Quantum Max Cut on a polyhedron of 10 triangles and 1 hexagon, with weights

On 9 qubits, hᵢⱼ = (1 − SWAPᵢⱼ)/2 projects on a singlet. Bound the top eigenvalue λ of Σ w hᵢⱼ over the 18 edges:
w = 3 on 1–2, 1–6, 1–7, 2–3, 3–4, 3–8, 4–5, 5–6, 5–9
w = 2 on 7–8, 7–9, 8–9
w = 1 on 2–7, 2–8, 4–8, 4–9, 6–7, 6–9

Bounds are rounded outwards (lower ones down, upper ones up). Percentages come from the printed bounds, and the share of λ that the matching achieves is rounded down.

Any state's score bounds λ from below. A maximum cut, {1,3,5,9} | {2,4,6,7,8}, misses 2–7, 2–8, 4–8, 5–9, 6–7, 7–8, and scores 30/2 as a product state. Singlets on the matching 1–6, 3–4, 5–9, 7–8 leave 1/4 on the other edges, and score 11 + 28/4 = 18.

From above, a star of d edges has Σh ≤ (d+1)/2, so the positive parts of 2⟨h⟩ − 1 form a fractional matching. Its dual, yᵢ + yⱼ ≥ w with y = 3 on {1,3,5} and 1 on {7,8,9} (0 elsewhere), gives λ ≤ (39 + 12)/2 = 25.5.

Squares of Hermitian operators are nonnegative, and expand by h² = h and {hᵢⱼ, hᵢₖ} = (hᵢⱼ + hᵢₖ − hⱼₖ)/2. Images are under the 6 symmetries generated by (1 3)(4 6)(7 8) and (1 3 5)(2 4 6)(7 8 9).
  (7 − 4(h₁₂ + h₁₆ + h₁₇))² = 49 − 24(h₁₂ + h₁₆ + h₁₇) − 8(h₂₆ + h₂₇ + h₆₇), weight 3, 3 images
  (3 − 2(h₇₈ + h₇₉ + h₈₉))² = 9 − 6(h₇₈ + h₇₉ + h₈₉), weight 8
The weighted sum is ≥ 0, with constant 3×3×49 + 8×9 = 513. Dropping non-edges, each coefficient of −h should reach 24w:
  1–2, 1–6, 2–3, 3–4, 4–5, 5–6: 3×24 = 72
  1–7, 3–8, 5–9: 3×24 = 72
  2–7, 2–8, 4–8, 4–9, 6–7, 6–9: 3×8 = 24
  7–8, 7–9, 8–9: 8×6 = 48
So λ ≤ 513/24 = 21.375.

Diagonalization certifies 20.43149 ≤ λ ≤ 20.43150. Measured from the lower end, the stars are 25% off and these squares 4.6%. At level k of a hierarchy, a semidefinite program finds the best sum of squares of degree-k polynomials in Paulis or swaps:
  Pauli level 1 (9 moments): λ ≤ 27.1915, 33% off
  swap level 1 (81 moments): λ ≤ 21.0869, 3.2% off
  Pauli level 2 (81 moments): λ ≤ 20.7529, 1.6% off
  swap level 1 plus products of two edges (308 moments, 0.4 s): λ ≤ 20.43150, <0.001% off

Uncertified ⟨h⟩ at swap level 1 (in brackets, one of several top eigenstates, symmetrized), for one edge of each symmetry class: 0.66 (0.66) on 1–2, 0.54 (0.49) on 1–7, 0.23 (0.20) on 2–7, 0.50 (0.49) on 7–8. The relaxation puts 12.120 on the 36 pairs within {1…9}, where a total spin ≥ 1/2 allows (9 − 1)(9 + 3)/8 = 12. That constraint alone gains almost nothing.

Total spin 9/2 scores 0. For each lower total spin S, the top eigenvalue, and its bound from swap level 1 with ⟨hS²⟩ = S(S+1)⟨h⟩ imposed:
  S = 7/2, irrep [8,1], dimension 9 − 1 = 8: x/2 ≈ 7.303, where x² − 22x + 108 = 0; bound 7.504
  S = 5/2, irrep [7,2], dimension 36 − 9 = 27: 13.639; bound 14.301
  S = 3/2, irrep [6,3], dimension 84 − 36 = 48: 18.599; bound 19.117
  S = 1/2, irrep [5,4], dimension 126 − 84 = 42: 20.431; bound 21.083
Only S = 1/2 has a bound reaching λ.

By the printed squares alone, the matching achieves 18/21.375 ≥ 84.2% of λ.